Bounds on ground-state correlations in the Hubbard model on the square lattice of staggered dimers at n = 1/2

Spin-½ electrons move on an infinite two-dimensional lattice with sites A and B in each cell. Each cell's bonds, with the far end's cell offset in brackets, are of three types:
  α (dimers): A–B, with t = 1
  β (between dimers): B–A(1,0), B–A(0,1), with t = 0.5
  γ (between dimers): B–A(1,1), with t = 0.5
Each site has four bonds.

  H = −Σ_bonds t T_ij + Σ_sites U d_i,

with T_ij = Σ_σ (c†_iσ c_jσ + h.c.), n_i = n_i↑ + n_i↓ and d_i = n_i↑ n_i↓. Here U = 1. There are n = 1/2 electrons per site, or 1 per cell, and e is the ground-state energy per site. What can be proved about ⟨d(A00)⟩ and ⟨T(B00,A10)⟩ and about other local means, in any ground state averaged over the translations and point symmetries of H? Sites are named by position, so B10 is site B of cell (1,0).

Bounds and proved ranges are rounded outwards (lower ends down, upper ends up), and a tiny safety margin can shift even round values. Percentages and ratios come from the printed numbers.

Averaging also over spin rotations changes none of the means bounded here. The state's expectation values (moments) have the given density, and obey four more kinds of constraint. Minimizing and maximizing a mean over all symmetric moments that do so is a semidefinite program, whose dual certifies the range.

Positivity: ⟨O†O⟩ ≥ 0 for every O on one bond, and for all linear combinations of the following. Operators are taken from windows: those of radius 0 to 2, counted in bonds, around the site A00 hold 1, 5 and 13 sites. The largest supplies c_i; b_i. That of radius 1 supplies S_i; {n_i, n_i²}; c_i c_i; c†_i c_j; c_i c_j; ñ_i c_j; S_i c_j; c†_i c_j c_j; S_i S_j; S_i c_l; ñ_i c_l. Here a pair i, j is a bond; l is two bonds from i; ñ_i = n_i − 1; b_iσ = (2n_i,−σ − 1)c_iσ; S is the spin. Adjoints and all spin components are included. Positivity is also imposed for all O on the sites A00 B00 A01, A00 B00 A11, B00 A01 A11 and B00 A01 A10. These involve 774 moments and give e ≥ −0.8677.

Energy: a ground state lies below every trial state. Uncorrelated sites, filled at random so as to minimize just the on-site terms, have energy 0. A Hartree–Fock state with no appreciable local spins and about equal densities on all sites gives e ≤ −0.7862. Separate strips holding 7/8 of the bonds, in matrix-product states of bond dimension 50, give e ≤ −0.7213. So the moments' energy is held below −0.7862.

Stationarity: ⟨[H, O]⟩ = 0 for every number-conserving O. A search among O of low degree gave twelve independent equations with no new moments, raising the bound to −0.8674. Examples follow. We write P_ij = c†_i↑ c†_i↓ c_j↓ c_j↑ + h.c., X_ij = Σ_σ (c†_iσ c_jσ + h.c.) n_i,−σ, Y_ij = Σ_σ (c†_iσ c_jσ + h.c.)(n_i,−σ − n_j,−σ)², S_ij = ½ c†_i σ c_j + h.c. (σ being the Pauli matrices) and R_kij = c†_k↑ c†_k↓ (c_i↓ c_j↑ + c_j↓ c_i↑) + h.c.
O = Σ_σ n_i,−σ c†_iσ c_jσ − h.c., with i = B00, j = A00, gives after merging equivalent terms
  4⟨d(A00)⟩ − ⟨n(A00) n(B00)⟩ + 4⟨S(A00)·S(B00)⟩ + 2⟨P(A00,B00)⟩ + 0.5⟨Y(A00,B00)⟩ + ⟨X(A00,A01)⟩ + 0.5⟨X(A00,A11)⟩ − 0.5⟨n(B00) T(A00,A01)⟩ + 2⟨S(B00)·S(A00,A01)⟩ + ⟨R(B00,A00,A01)⟩ − 0.25⟨n(B00) T(A00,A11)⟩ + ⟨S(B00)·S(A00,A11)⟩ + 0.5⟨R(B00,A00,A11)⟩ = 0.
Without stationarity, the moments found at the lowest and highest ⟨d(A00)⟩ make it −0.40 and 0.62.
O = Σ_σ n_i,−σ c†_iσ c_jσ − h.c., with i = A11, j = B00, gives after merging equivalent terms
  2⟨d(A00)⟩ + ⟨X(B00,B01)⟩ + ⟨X(A11,A00)⟩ − 0.5⟨n(B00) n(A11)⟩ + 2⟨S(B00)·S(A11)⟩ + ⟨P(B00,A11)⟩ + 0.5⟨Y(B00,A11)⟩ − 0.5⟨n(A11) T(B00,B01)⟩ + 2⟨S(A11)·S(B00,B01)⟩ + ⟨R(A11,B00,B01)⟩ − 0.5⟨n(A11) T(B00,B11)⟩ + 2⟨S(A11)·S(B00,B11)⟩ + ⟨R(A11,B00,B11)⟩ = 0.
Without stationarity, the moments found at the lowest and highest ⟨d(A00)⟩ make it −0.39 and 0.46.
O = Σ_σ n_i,−σ c†_iσ c_jσ − h.c., with i = A11, j = B01, gives after merging equivalent terms
  2⟨d(A01)⟩ + 0.5⟨X(A01,A11)⟩ + ⟨X(A11,A01)⟩ − 0.5⟨n(B01) n(A11)⟩ + 2⟨S(B01)·S(A11)⟩ + ⟨P(B01,A11)⟩ + 0.5⟨Y(B01,A11)⟩ + 0.5⟨X(A02,A11)⟩ − 0.5⟨n(A11) T(B01,B11)⟩ + 2⟨S(A11)·S(B01,B11)⟩ + ⟨R(A11,B01,B11)⟩ − 0.25⟨n(A11) T(B00,B01)⟩ + ⟨S(A11)·S(B00,B01)⟩ + 0.5⟨R(A11,B00,B01)⟩ − 0.25⟨n(A11) T(B01,B10)⟩ + ⟨S(A11)·S(B01,B10)⟩ + 0.5⟨R(A11,B01,B10)⟩ = 0.
Without stationarity, the moments found at the lowest and highest ⟨d(A00)⟩ make it −0.36 and 0.42.

Stability: the state is a ground state of H − μN for some chemical potential μ, so ⟨O†[H − μN, O]⟩ ≥ 0. This is imposed for linear combinations of one-site operators from the window of radius 1. Since μ is unknown, they have to conserve N. For Hermitian O it is the sum rule ⟨[O, [H, O]]⟩ ≥ 0:
  O = d(A11) gives ⟨X(A11,B11)⟩ + ⟨X(B01,A11)⟩ + 0.5⟨X(B00,A11)⟩ ≥ 0;
  O = n(A11) gives ⟨T(A11,B11)⟩ + ⟨T(B01,A11)⟩ + 0.5⟨T(B00,A11)⟩ ≥ 0.

The table has the proved ranges as constraints are added, and then as some are weakened again.
constraints | ⟨d(A00)⟩ | ⟨T(B00,A10)⟩ | seconds
single bonds and energy | 0.000 to 0.202 | 0.072 to 1.001 | 0.1
positivity and energy | 0.005 to 0.103 | 0.278 to 0.831 | 5
+ stationarity | 0.015 to 0.081 | 0.281 to 0.806 | 5
+ stability | 0.015 to 0.081 | 0.281 to 0.806 | 5
no energy ceiling | 0.000 to 0.251 | −0.311 to 0.919 | 4
no energy ceiling and no stability | 0.000 to 0.251 | −0.918 to 0.919 | 4
For ⟨d(A00)⟩, stationarity narrows the range by 33%. With no ceiling it is 3.8 times as wide. For ⟨T(B00,A10)⟩, stationarity narrows the range by 5.1%. With no ceiling it is 2.3 times as wide, and there stability cuts 33% of the range.

With all constraints, the proved ranges are these, beside uncertified values.
mean | bonds apart | proved range | best trial state
⟨d(A00)⟩ | 0 | 0.015 to 0.081 | 0.063
⟨T(B00,A10)⟩ | 1 | 0.281 to 0.806 | 0.566
⟨T(A00,B00)⟩ | 1 | 0.641 to 0.953 | 0.849
⟨T(B00,A11)⟩ | 1 | 0.253 to 0.876 | 0.566
⟨T(B00,B11)⟩ | 2 | −0.290 to 0.691 | 0.185
⟨T(B01,B10)⟩ | 2 | −0.520 to 0.537 | −0.007
⟨S(A00)·S(B00)⟩ | 1 | −0.161 to 0.009 | −0.068
⟨S(B00)·S(A11)⟩ | 1 | −0.179 to 0.044 | −0.030
⟨S(B00)·S(A10)⟩ | 1 | −0.133 to 0.037 | −0.030
⟨S(B00)·S(B10)⟩ | 2 | −0.141 to 0.052 | −0.013
⟨n(A00) n(B00)⟩ | 1 | 0.046 to 0.305 | 0.160
⟨n(B00) n(A11)⟩ | 1 | 0.057 to 0.382 | 0.210
⟨n(B00) n(A10)⟩ | 1 | 0.078 to 0.363 | 0.210
⟨n(B01) n(B10)⟩ | 2 | 0.012 to 0.518 | 0.250
⟨P(A00,B00)⟩ | 1 | −0.043 to 0.149 | 0.090
⟨P(B00,A10)⟩ | 1 | −0.077 to 0.138 | 0.040

The sign of the spin correlation is left open for ⟨S(A00)·S(B00)⟩, ⟨S(B00)·S(A11)⟩, ⟨S(B00)·S(A10)⟩ and ⟨S(B00)·S(B10)⟩. The energy itself is known to 10% of the 0.7862 gained over the uncorrelated sites: −0.8674 ≤ e ≤ −0.7862.